Carrying a lower bound's operators from one molecule to another: one N–H σ bond and one N–O σ bond of hydroxylamine with the three bonds at N each 8° out of plane

Hydroxylamine (H₃NO, SMILES NO), with the three bonds at N each 8° out of plane. Bond lengths in Å: N–O 1.43; N–H3 1.02. We keep 4 electrons in 4 atom-centred combinations of RHF/6-31G* orbitals, and freeze the other 14. They are 1 = sp(N→O), 2 = sp(O→N), 3 = sp(N→H3), 4 = s(H3).

Let a_p and b_p remove an up and a down electron from orbital p, and E_pq = a_p†a_q + b_p†b_q. Then H = Σ h_pq E_pq + ½ Σ (pq|rs) (E_pq E_rs − δ_qr E_ps) is defined by these rounded integrals, with h_pq = h_qp and (pq|rs) = (qp|rs) = (rs|pq). Any others are set to zero. That can drop small repulsion integrals, apart from their mean field, which we add to h. With that and the rounding, this H is only a model of the active space. Energies are in millihartree.
h11 = −2214, h22 = −1933, h33 = −2322, h44 = −1552, h12 = −417, h13 = −179, h14 = −19, h23 = −66, h24 = −33, h34 = −452
(11|11) = 884, (11|22) = 517, (11|33) = 730, (11|44) = 394, (22|22) = 972, (22|33) = 382, (22|44) = 261, (33|33) = 962, (33|44) = 531, (44|44) = 789
(12|12) = 15, (13|13) = 70, (14|14) = 8, (23|23) = 3, (34|34) = 16
(11|12) = 16, (11|13) = 32, (11|14) = 28, (11|23) = 5, (11|24) = −2, (11|34) = −21, (22|12) = 4, (22|13) = 32, (22|14) = 19, (22|23) = −20, (22|24) = −9, (22|34) = −6, (33|12) = −12, (33|13) = 10, (33|14) = 4, (33|23) = 14, (33|34) = 5, (44|12) = −3, (44|14) = −26, (44|23) = 8, (44|34) = 29
(12|13) = 8, (12|14) = 2, (13|14) = −3, (13|23) = −7, (14|34) = −5

E₀ is the lowest energy of this finite-basis H for N↑ = 2 up and N↓ = 2 down electrons. Write u_p = a_p†a_p and d_p = b_p†b_p for the occupations. ⟨H⟩ is linear in the moments, the expectation values of normal-ordered products, which make up the reduced density matrices (RDMs). As H is real, we can take the state to be real, so that a product and its adjoint have the same moment. We also average every state over exchanging up and down, so that ⟨d1⟩ = ⟨u1⟩ and so on. Minimizing ⟨H⟩ over all values of the moments that meet a chosen set of necessary conditions is a semidefinite program, and gives a lower bound (the variational 2-RDM method, or bootstrap).

The N-representability conditions that we impose are:
- Sum rules: ⟨(N↑ − 2)X⟩ = ⟨(N↓ − 2)X⟩ = 0, where X is 1, a_p†a_q or b_p†b_q.
- Box bounds: a product of occupations has a moment between 0 and 1, and any other moment is within ±0.5.
- ⟨A†A⟩ ≥ 0 for each single operator A that is a product of one or two creators or annihilators.
- The square O†O has ⟨O†O⟩ ≥ 0 for every real combination O of the operators in a chosen basis, so that their moment matrix ⟨A†B⟩ is positive semidefinite. It has a block for each way of changing N↑ and N↓, up to exchanging them: a†a (with b†b and 1), a†b, aa, ba, a†a†, a†b†, a and a†. Complete blocks give the P (pair), Q (hole pair) and G (particle–hole) conditions.

This H is small enough to diagonalize, so we do that first. To make a trial state, we take the main kets of the exact lowest state, and optimize and round their amplitudes. This trial state, which we don't normalize, gives an upper bound. In its kets, pq creates the singlet pair a_p†b_q† + a_q†b_p†, and pp creates a_p†b_p†.
ψ = 50|12 33⟩ + 48|22 33⟩ + 47|12 34⟩ + 41|22 34⟩ + 32|11 33⟩ + 32|11 34⟩ + 29|12 44⟩ + 23|22 44⟩ + 22|11 44⟩ − 6|24 33⟩ − 4|14 33⟩ + 3|23 44⟩ − 2|11 22⟩ + 2|13 44⟩ + |13 24⟩
Its energy is U ≈ −6686.654, and its correlation energy, counted from the determinant of its most occupied natural orbitals, is 42. The orbitals hold 0.89, 1.10, 1.23 and 0.78 electrons. By the gap we mean U minus the lower bound, and by a gain or loss a rise or fall of the lower bound. We also solve with complete blocks beforehand, and use that bound and E₀ to judge our progress and decide when to stop.

We start with these operators in the basis:
Complete blocks: a†b, aa, a†a†, a†b†
The bound is then −6729.0.

At each step we look for single operators or small groups that would rule out the current minimizer, and shortlist them, mainly by cheap estimates that use ψ. We try each candidate by solving again, and keep the one that raises the bound most per operator. Those that we show or work through are picked afterwards: the winner, and a sample that favours large gains and violations. Choices are made before rounding, and ties or very near ties are broken arbitrarily. Gains, losses and computed bounds follow from the rounded gaps, so a very small gain or loss shows as zero. Moments, matrix entries, weights and other diagnostics are each rounded from unrounded values, so they can disagree in the last digits, or show as zero when small. Numbers are computed in floating point unless they are called proved. Proved bounds are rounded outwards, and the windows between them come from the printed numbers, as do percentages. By the minimizer we mean the optimal moments, taken near their analytic centre if they aren't unique.

The dual solution is a certificate: it writes ⟨H⟩ as the bound plus nonnegative terms, such as weighted squares. A term's slack is its value in ψ, so the slacks add up to the gap and show where the bound, or ψ, falls short. In a tight certificate, an operator's square can therefore have a large weight only if the operator nearly annihilates ψ. A certificate's split into squares isn't unique, so squares that we quote in different places can come from different splits. If a square averages to −v at the minimizer, forcing it up to zero should raise the bound by about kv²/2, where k is its stiffness. A new operator often gains more than that, since it allows other squares too. One extra solve gives the stiffness of every square: 1/k = gᵀ(∇²Φ)⁻¹g, where g is the gradient of that average with respect to the independent moments, and Φ = −μ Σ log det is the interior-point solver's barrier, summed over the blocks and scalar inequalities, at the central path's point with μ = gap/200.

Step 1. The gap is 42.3. We try 10 candidates, and show 4.
The minimizer has ⟨u1u3⟩ = 0.20 (0.27 in ψ) and ⟨u1d4⟩ = 0.25 (0.18 in ψ). For A = a3†a4, B = u3, C = d4 and D = u1,
⟨A†A⟩ = ⟨u4⟩ − ⟨u3u4⟩ = 0.392
⟨A†B⟩ = ⟨a3†a4⟩ = 0.464, ⟨B†B⟩ = ⟨u3⟩ = 0.608
⟨A†C⟩ = ⟨d4a3†a4⟩ = 0.163, ⟨B†C⟩ = ⟨u3d4⟩ = 0.309, ⟨C†C⟩ = ⟨u4⟩ = 0.394
⟨A†D⟩ = ⟨u1a3†a4⟩ = 0.224, ⟨B†D⟩ = ⟨u1u3⟩ = 0.202, ⟨C†D⟩ = ⟨u1d4⟩ = 0.249, ⟨D†D⟩ = ⟨u1⟩ = 0.45
So O = A − 0.9B + 0.5C − 0.4D has ⟨O†O⟩ = −0.029, against 0.064 in ψ.
Adding u1, u3, a3†a4 and d4 would give the enlarged matrix the lowest eigenvalue −0.014, whose eigenvector's square has stiffness 65000, which suggests a gain of 6.4. They gain 8.1.
Gains from other candidates: a2†a1, u2, u3 and d2 → 6.5; b2a1, b2a2, b3a4 and b4a4 → 0.1; b1a2, b2a2, b4a3 and b4a4 → 0.1.
We keep u1, u3, a3†a4 and d4. The operator u3 − 1.3 a3†a4 takes an electron from the antibonding combination of sp(N→H3) and s(H3), φ3 − 1.3φ4 (where φ_p is orbital p), which holds only 0.012 up electrons. So its square averages to only 0.028 in ψ, against 0.61 for u3 alone. The new certificate has u3 in the square of a3†a4 − 0.86 u3 + 0.37 d4 − 0.26 u1, with weight 477, and its cross terms with u3 supply −821 of the coefficient −1808 of ⟨a3†a4⟩ in ⟨H⟩.

In tables, O combines the new operators, and perhaps some already in the basis, so that its square has a negative average at the minimizer.

Steps 2 to 10, showing only what we keep:
step | gap | add | O | ⟨O†O⟩ | in ψ | gain
2 | 34.2 | b2†b1, d2 | d2 − 0.9 u3 + 0.8 a3†a4 − 0.7 b2†b1 + 0.6 d4 − 0.5 u1 | −0.13 | 0.085 | 19.4
3 | 14.81 | a1†a2 | u1 + u3 − a3†a4 − 0.8 a1†a2 − 0.3 d2 − 0.3 d4 | −0.012 | 0.032 | 2.38
4 | 12.43 | b4†b3 | d4 − 0.94 u1 + 0.7 a1†a2 − 0.7 b4†b3 + 0.26 d2 − 0.2 u3 | −0.0028 | 0.024 | 1.67
5 | 10.76 | u2, u4 | d4 − 0.8 u1 + 0.8 u4 − 0.7 u2 + 0.7 a3†a4 − 0.6 b4†b3 | −0.020 | 0.011 | 3.58
6 | 7.18 | a4†a2 | (no short one found with round coefficients and a sizeable violation) | – | – | 1.22
7 | 5.96 | a4†a3 | u3 − a3†a4 + 0.9 a4†a3 − 0.9 u4 − 0.3 b4†b3 − 0.2 b2†b1 | −0.0063 | 0.0053 | 0.56
8 | 5.40 | b3†b4 | a3†a4 − b3†b4 − 0.62 d4 + 0.57 u4 + 0.37 b2†b1 − 0.3 d2 | −0.0015 | 0.0055 | 0.27
9 | 5.13 | d1 | u3 + u4 − d1 − d2 + 0.1 a4†a2 | −0.0017 | 0.0037 | 0.27
10 | 4.86 | b1a1, b2a1, b3a4, b4a4 | b1a1 + b4a4 − 0.6 b2a1 − 0.6 b3a4 | −0.019 | 0.0040 | 0.68

With 18 operators added, the gap is 4.18. We stop here, and accept this gap against the 1.597 that complete blocks would leave. We try removing each operator in turn, and drop 10 that add little. We keep these, with a gap of 4.32:
Complete blocks: a†b, a†a†
Block a†a: u1, a1†a2, u2, u3, a3†a4, a4†a2, a4†a3, u4, d1, b2†b1, d2, b3†b4, b4†b3, d4
Block ba: b1a1, b2a1, b3a4, b4a4
Block a†b†: all but a1†b3†, a2†b4†, a3†b4† and a4†b2†

The sum-of-squares certificate for the conditions that we chose, rounded to rational numbers and verified in exact arithmetic, proves E₀ ≥ −6690.98. These are some of its main squares:
weight | operator | slack
695 | u4 − 0.69 d2 − 0.43 d1 + 0.37 u3 + … | 0.47
541 | d4 − 0.83 u3 − 0.6 u1 + 0.52 b3†b4 + … | 0.14
269 | a2†b1 − 0.81 a1†b2 − 0.74 a2†b2 + 0.66 a1†b1 + … | 0.42
209 | b2†b1 − 0.97 d2 − 0.78 a1†a2 + 0.7 u1 + … | 0.31
The operator a2†b1 − 0.9 a2†b2 takes an electron from the antibonding combination of sp(N→O) and sp(O→N), φ1 − 0.9φ2, which holds only 0.015 down electrons. So its square averages to only 0.015 in ψ, against 0.14 for a2†b1 alone.
The operator b2†b1 − 0.9 d2 takes an electron from the antibonding combination of sp(N→O) and sp(O→N), φ1 − 0.9φ2, which holds only 0.015 down electrons. So its square averages to only 0.027 in ψ, against 0.45 for b2†b1 alone.

With the trial state, we have proved −6690.98 ≤ E₀ ≤ −6686.65, a window of 4.33, or 10% of ψ's correlation energy. Our earlier diagonalization gave E₀ ≈ −6687.26, so the lower bound is off by 3.72 and the upper by 0.61.

The next molecule: The hydroperoxide ion (HO₂⁻, SMILES O[O-], with its heavy atoms numbered from the left), with its O2–O1–H angle set to 145°. Bond lengths in Å: O1–O2 1.46; O1–H 0.96. We keep 4 electrons in 4 atom-centred combinations of RHF/cc-pVDZ orbitals, and freeze the other 14. They are 1 = sp(O1→O2), 2 = p(O2→O1), 3 = sp(O1→H), 4 = s(H). We choose molecules whose active orbitals, when localized, have the same pattern of σ and π bonds, if any. We number each one's orbitals to match the last as well as we can, by their integrals and mean-field density, and carry each operator over by those numbers. H now has these integrals:
h11 = −2537, h22 = −1228, h33 = −2259, h44 = −1382, h12 = −344, h13 = −217, h14 = −230, h23 = 127, h24 = −45, h34 = −410
(11|11) = 995, (11|22) = 467, (11|33) = 818, (11|44) = 422, (22|22) = 901, (22|33) = 375, (22|44) = 239, (33|33) = 1032, (33|44) = 526, (44|44) = 747
(12|12) = 10, (13|13) = 94, (14|14) = 9, (23|23) = 5, (24|24) = 2, (34|34) = 22
(11|12) = 14, (11|13) = −6, (11|14) = 33, (11|24) = −4, (11|34) = −34, (22|12) = −14, (22|13) = −50, (22|14) = 23, (22|23) = −9, (22|24) = −18, (22|34) = −20, (33|12) = 4, (33|13) = 58, (33|14) = 18, (33|23) = 26, (33|24) = −5, (33|34) = −18, (44|12) = 5, (44|13) = 53, (44|14) = −18, (44|23) = 11, (44|24) = −4, (44|34) = 44
(12|13) = −4, (12|14) = 2, (12|23) = −5, (13|14) = −10, (13|23) = 6, (13|34) = 17, (14|34) = −2

As before, we first diagonalize H, solve with complete blocks, and make a trial state:
ψ = 100|11 33⟩ + 92|11 34⟩ + 79|12 33⟩ + 75|12 34⟩ + 56|11 44⟩ − 49|11 23⟩ + 42|12 44⟩ − 41|11 24⟩ + 38|22 33⟩ + 32|22 34⟩ + 23|14 33⟩ + 22|13 22⟩ − 18|13 44⟩ + 18|14 22⟩ + 18|22 44⟩ + 15|24 33⟩ − 12|23 44⟩ + 11|13 24⟩ + 10|11 22⟩
Its energy is U ≈ −6113.978, and its correlation energy, counted from the determinant of its most occupied natural orbitals, is 43. The orbitals hold 1.41, 0.68, 1.18 and 0.73 electrons.

With the same 52 operators, the bound is −6129.26 and the gap is 15.28. This is what removing some of them would lose, for the last H and for this one:
operator | loss before | loss now
a4†a2 | 1.02 | 0.46
a1†b1 | 69.8 | 92.8
a1†b3 | 0.15 | 0.82
a3†b3 | 69.6 | 92.4
a4†b4 | 0.87 | 5.28
a1†b1† | 1.05 | 1.74
a3†b1† | 0.19 | 0.36
a3†b2† | 0.08 | 0.16
a4†b4† | 0.50 | 3.45

Steps 1 to 7, showing only what we keep:
step | gap | add | O | ⟨O†O⟩ | in ψ | gain
1 | 15.28 | b2†b3 | (no short one found with round coefficients and a sizeable violation) | – | – | 4.14
2 | 11.14 | b1a4 | b4a4 − 0.5 b3a4 − 0.2 b1a4 | −0.0071 | 0.0028 | 2.98
3 | 8.16 | a3†a2 | (no short one found with round coefficients and a sizeable violation) | – | – | 1.80
4 | 6.36 | b3a3 | b3a4 − 0.9 b3a3 + 0.5 b2a1 − 0.4 b1a1 | −0.0076 | 0.0033 | 1.19
5 | 5.17 | a1†b3† | a3†b3† + 0.9 a3†b1† + 0.8 a1†b3† + 0.8 a4†b3† + 0.5 a3†b2† | −0.0095 | 0.0055 | 0.91
6 | 4.26 | a1†a4 | (no short one found with round coefficients and a sizeable violation) | – | – | 0.38
7 | 3.88 | a4†a1 | (no short one found with round coefficients and a sizeable violation) | – | – | 0.51

Step 8. The gap is 3.37. We try 31 candidates.
Slack in each block or other part of the certificate, leaving out any that rounds to zero: a†a 1.30, a†b 0.88, ba 0.44, a†a† 0.27, a†b† 0.48.
As a check, we then solve for each operator not yet in block a†a, with these gains: the constant → 0.00; a1†a3 → 0.56; a2†a1 → 0.08; a2†a3 → 0.14; a2†a4 → 0.06; a3†a1 → 0.02; b1†b2 → 0.25; b1†b3 → 0.22; b1†b4 → 0.02; b2†b4 → 0.03; b3†b1 → 0.05; b3†b2 → 0.02; d3 → 0.00; b4†b1 → 0.11; b4†b2 → 0.01.
And for each not yet in block ba: b3a1 → 0.13; b4a1 → 0.02; b1a2 → 0.05; b2a2 → 0.14; b3a2 → 0.09; b4a2 → 0.06; b1a3 → 0.07; b2a3 → 0.21; b4a3 → 0.05; b2a4 → 0.07.
And for each not yet in block a†b†: a2†b4† → 0.06; a3†b4† → 0.18; a4†b2† → 0.07.
The best of these is also the best of our candidates. We keep a1†a3, which moves an electron from sp(O1→H) to sp(O1→O2).

Step 9. The gap is 2.812. We try 29 candidates, and show 9.
Terms with most slack, taking at most one from each block: the square of a1†a2 − 0.98 u4 + 0.92 d2 + 0.81 u2 + … with weight 366 has 1.0; the square of a4†b4 + 0.79 a3†b3 + 0.63 a1†b4 − 0.34 a4†b2 + … with weight 149 has 0.40; the square of b3a4 − 0.88 b4a4 − 0.46 b3a3 + 0.18 b1a4 + … with weight 285 has 0.20.
add | lowest eigenvector of the enlarged matrix | eigenvalue −v | eigenvector's square in ψ | k | kv²/2 | gain
b1†b3 | 0.5 b1†b3 + 0.4 a1†a3 − 0.3 u1 + 0.3 u3 + … | −0.0013 | 0.0010 | 200000 | 0.17 | 0.205
b1†b3, b1†b4 | 0.6 b1†b3 + 0.4 a1†a3 − 0.3 b1†b4 + 0.3 u3 + … | −0.0020 | 0.00069 | 120000 | 0.24 | 0.358
b1†b3, b4†b2 | 0.5 a1†a3 + 0.5 b1†b3 − 0.3 d1 − 0.3 a1†a4 + … | −0.0023 | 0.00060 | 100000 | 0.26 | 0.472
b1a2 | 0.6 b3a3 − 0.5 b4a4 + 0.4 b1a1 − 0.2 b1a2 + … | −0.00024 | 0.0013 | 120000 | 0.003 | 0.003
b1a2, b2a2 | 0.6 b2a2 − 0.4 b2a1 − 0.4 b3a4 + 0.4 b3a3 + … | −0.0010 | 0.0011 | 39000 | 0.020 | 0.023
b2a2 | 0.6 b3a4 − 0.4 b2a2 − 0.4 b4a4 + 0.3 b2a1 + … | −0.00034 | 0.00061 | 25000 | 0.001 | 0.002
b3a2 | 0.7 b3a4 − 0.6 b4a4 − 0.4 b3a3 − 0.1 b3a2 + … | −0.00027 | 0.00032 | 620000 | 0.023 | 0.052
b2a3 | 0.6 b3a3 − 0.6 b3a4 − 0.3 b2a1 + 0.3 b2a3 + … | −0.00071 | 0.00083 | 230000 | 0.058 | 0.068
a3†b4† | 0.5 a3†b4† − 0.5 a4†b3† + 0.4 a1†b4† − 0.4 a4†b1† + … | −0.00049 | 0.000044 | 230000 | 0.028 | 0.022
We keep b1†b3 and b4†b2.

With 10 operators added, the gap is 2.340. We stop here, and accept this gap against the 0.903 that complete blocks would leave. We try removing each operator in turn, and drop a1†a3†, a2†a4† and a3†b2†, which add little. The gap is then 2.381.

The sum-of-squares certificate for the conditions that we chose, rounded to rational numbers and verified in exact arithmetic, proves E₀ ≥ −6116.360. These are some of its main squares:
weight | operator | slack
490 | u3 − 0.9 d2 + 0.62 u1 − 0.61 a3†a4 + … | 0.47
459 | u4 − 0.95 u2 + 0.57 a3†a4 − 0.55 a1†a2 + … | 0.76
369 | a1†b2 + 0.57 a2†b2 − 0.38 a2†b1 − 0.32 a1†b1 + … | 0.05
208 | a4†b3† + 0.61 a3†b3† + 0.58 a4†b1† + 0.52 a4†b4† + … | 0.11
The operator u3 − 1.3 a3†a4 takes an electron from the antibonding combination of sp(O1→H) and s(H), φ3 − 1.3φ4, which holds only 0.02 up electrons. So its square averages to only 0.037 in ψ, against 0.59 for u3 alone.

With the trial state, we have proved −6116.360 ≤ E₀ ≤ −6113.978, a window of 2.382, or 5.5% of ψ's correlation energy. Our earlier diagonalization gave E₀ ≈ −6114.263, so the lower bound is off by 2.097 and the upper by 0.285.

Here is a summary, with the gap that each H has if we give it the final basis, or complete blocks:
molecule | gap at first | added | dropped | kept | gap then | with the final basis | with complete blocks
1 | 42.3 | 18 | 10 | 52 | 4.32 | 3.75 | 1.597
2 | 15.28 | 10 | 3 | 59 | 2.381 | 2.381 | 0.903